Low levels of a sum of two powers, bounded by tangent power laws

In the continuum in three dimensions, H = −∇² + V(r) (ħ = 1, mass ½), with V(r) = r^(3/2) + √r. A level (n,ℓ) has n radial nodes and angular momentum ℓ. Bound (0,0), (0,1), (0,2), (1,1), (0,3), (2,0), (0,4), (2,1) and (3,0), with errors relative to each level's kinetic energy.

Bounds are rounded outwards (lower ones down, upper ones up). Errors and gaps come from the printed numbers.

Here V′ = 0.5/√r + 1.5√r is positive, and V″ = 0.25(3 − 1/r)/√r. If V is a convex function of h(r), each tangent c + a h lies below V and bounds every level from below, by min–max. Concavity gives upper bounds. Any contact radius t is valid. The tables round the best t, and give the tangent's a and c, the level in the potential a h, and the bound that results. Errors are measured from the middle of the node count's intervals, in the last table.

For h = −1/r, rV″ + 2V′ = 0.75(1 + 5r)/√r is positive, so V is convex in h. Then a = 0.5t^(3/2) (1 + 3t) and c = 0.5√t (3 + 5t). The Coulomb levels give E ≥ c − 0.25a²/N², with N = n + ℓ + 1. This is best where t³V′ = 0.5t^(5/2) (1 + 3t) equals 2N².
level | N | t | a | c | level of a h | lower | error
(0,0) | 1 | 1 | 2.000 | 4.000 | −1.000 | 3.00 | 60%
(0,1) | 2 | 1.52 | 5.2097 | 6.534 | −1.696 | 4.83 | 35%
(0,2) | 3 | 1.94 | 9.214 | 8.845 | −2.358 | 6.48 | 25%
(1,1) | 3 | 1.94 | 9.214 | 8.845 | −2.358 | 6.48 | 62%
(0,3) | 4 | 2.3 | 13.778 | 10.995 | −2.966 | 8.02 | 19%
(2,0) | 3 | 1.94 | 9.214 | 8.845 | −2.358 | 6.48 | 88%
(0,4) | 5 | 2.6 | 18.446 | 12.900 | −3.403 | 9.49 | 16%
(2,1) | 4 | 2.3 | 13.778 | 10.995 | −2.966 | 8.02 | 73%
(3,0) | 4 | 2.3 | 13.778 | 10.995 | −2.966 | 8.02 | 91%

For h = r², rV″ − V′ = −0.75(1 + r)/√r is negative, so V is concave in h. Then a = 0.25(1/t + 3)/√t and c = 0.25√t (3 + t). The oscillator gives E ≤ c + M√a, with M = 4n + 2ℓ + 3. This is best where t³V′ = 0.5t^(5/2) (1 + 3t) equals 0.5M².
level | M | t | a | c | level of a h | upper | error
(0,0) | 3 | 1.28 | 0.8355 | 1.211 | 2.742 | 3.96 | 13%
(0,1) | 5 | 1.74 | 0.6775 | 1.563 | 4.116 | 5.68 | 6.9%
(0,2) | 7 | 2.1 | 0.5997 | 1.848 | 5.421 | 7.27 | 4.8%
(1,1) | 9 | 2.5 | 0.5376 | 2.174 | 6.599 | 8.78 | 9.9%
(0,3) | 9 | 2.5 | 0.5376 | 2.174 | 6.599 | 8.78 | 3.8%
(2,0) | 11 | 2.8 | 0.50157 | 2.426 | 7.790 | 10.22 | 12%
(0,4) | 11 | 2.8 | 0.50157 | 2.426 | 7.790 | 10.22 | 2.9%
(2,1) | 13 | 3.1 | 0.4718 | 2.685 | 8.929 | 11.62 | 10%
(3,0) | 15 | 3.3 | 0.45456 | 2.861 | 10.113 | 12.98 | 11%

For h = √r, rV″ + V′/2 = 1.5√r is positive, so V is convex in h. Then a = 1 + 3t and c = −2t^(3/2). By scaling, E ≥ c + ε a^(4/5), where ε is a node-count bound for −∇² + √r.
level | ε | t | a | c | level of a h | lower | error
(0,0) | 1.8333 | 1.18 | 4.540 | −2.564 | 6.150 | 3.58 | 16%
(0,1) | 2.3004 | 1.66 | 5.980 | −4.278 | 9.620 | 5.34 | 10%
(0,2) | 2.6575 | 2.1 | 7.3000 | −6.0864 | 13.0356 | 6.94 | 7.7%
(1,1) | 2.8543 | 2.3 | 7.9000 | −6.976 | 14.914 | 7.93 | 17%
(0,3) | 2.9544 | 2.4 | 8.2000 | −7.436 | 15.905 | 8.46 | 6.0%
(2,0) | 3.0511 | 2.5 | 8.5000 | −7.906 | 16.904 | 8.99 | 21%
(0,4) | 3.2123 | 2.7 | 9.1000 | −8.873 | 18.795 | 9.92 | 4.8%
(2,1) | 3.2858 | 2.8 | 9.4000 | −9.371 | 19.731 | 10.36 | 19%
(3,0) | 3.4521 | 3 | 10.000 | −10.392 | 21.781 | 11.38 | 22%

For h = r^(3/2), rV″ − V′/2 = −0.5/√r is negative, so V is concave in h. Then a = 1/(3t) + 1 and c = 2√t/3. By scaling, E ≤ c + ε a^(4/7), where ε is a node-count bound for −∇² + r^(3/2).
level | ε | t | a | c | level of a h | upper | error
(0,0) | 2.7081 | 1.25 | 1.2667 | 0.7454 | 3.0998 | 3.846 | 4.0%
(0,1) | 4.2509 | 1.72 | 1.1938 | 0.87433 | 4.70372 | 5.579 | 1.9%
(0,2) | 5.7052 | 2.1 | 1.15873 | 0.9661 | 6.2063 | 7.173 | 1.1%
(1,1) | 6.9661 | 2.4 | 1.13889 | 1.0328 | 7.5035 | 8.537 | 2.3%
(0,3) | 7.1001 | 2.5 | 1.13333 | 1.0541 | 7.6265 | 8.681 | 0.75%
(2,0) | 8.2269 | 2.7 | 1.1235 | 1.095 | 8.793 | 9.89 | 2.9%
(0,4) | 8.4507 | 2.8 | 1.11905 | 1.1155 | 9.0117 | 10.128 | 0.56%
(2,1) | 9.521 | 3 | 1.11111 | 1.1547 | 10.1118 | 11.267 | 2.2%
(3,0) | 10.732 | 3.3 | 1.1010 | 1.211 | 11.339 | 12.55 | 2.5%

A validated node count gives the true levels. They are shown with the gap between the best bounds above, the uncertified kinetic energy and mean radius, and the local power 1 + rV″/V′ there:
level | E between | envelope gap | ⟨T⟩ | ⟨r⟩ | power
(0,0) | 3.7925 and 3.7926 | 20% | 1.32 | 1.20 | 1.28
(0,1) | 5.5415 and 5.5416 | 12% | 2.01 | 1.67 | 1.33
(0,2) | 7.1437 and 7.1438 | 8.8% | 2.65 | 2.07 | 1.36
(1,1) | 8.4619 and 8.4620 | 19% | 3.20 | 2.32 | 1.37
(0,3) | 8.6565 and 8.6566 | 6.8% | 3.27 | 2.42 | 1.38
(2,0) | 9.782 and 9.783 | 24% | 3.75 | 2.57 | 1.39
(0,4) | 10.1065 and 10.1066 | 5.4% | 3.86 | 2.73 | 1.39
(2,1) | 11.1709 and 11.1710 | 21% | 4.32 | 2.86 | 1.40
(3,0) | 12.430 and 12.431 | 24% | 4.84 | 3.09 | 1.40

Of the eight steps between these levels in order of energy, the envelopes prove (0,0) < (0,1), (0,1) < (0,2), (0,2) < (1,1), (0,3) < (2,0), (2,0) < (0,4), (0,4) < (2,1) and (2,1) < (3,0). Convexity in −1/r itself (Baumgartner–Grosse–Martin) puts (1,1) above (0,2), (2,0) above (1,1) and (3,0) above (2,1), in fact by 1.3, 1.3 and 1.3. Concavity in r² puts (1,1) below (0,3), in fact by 0.19.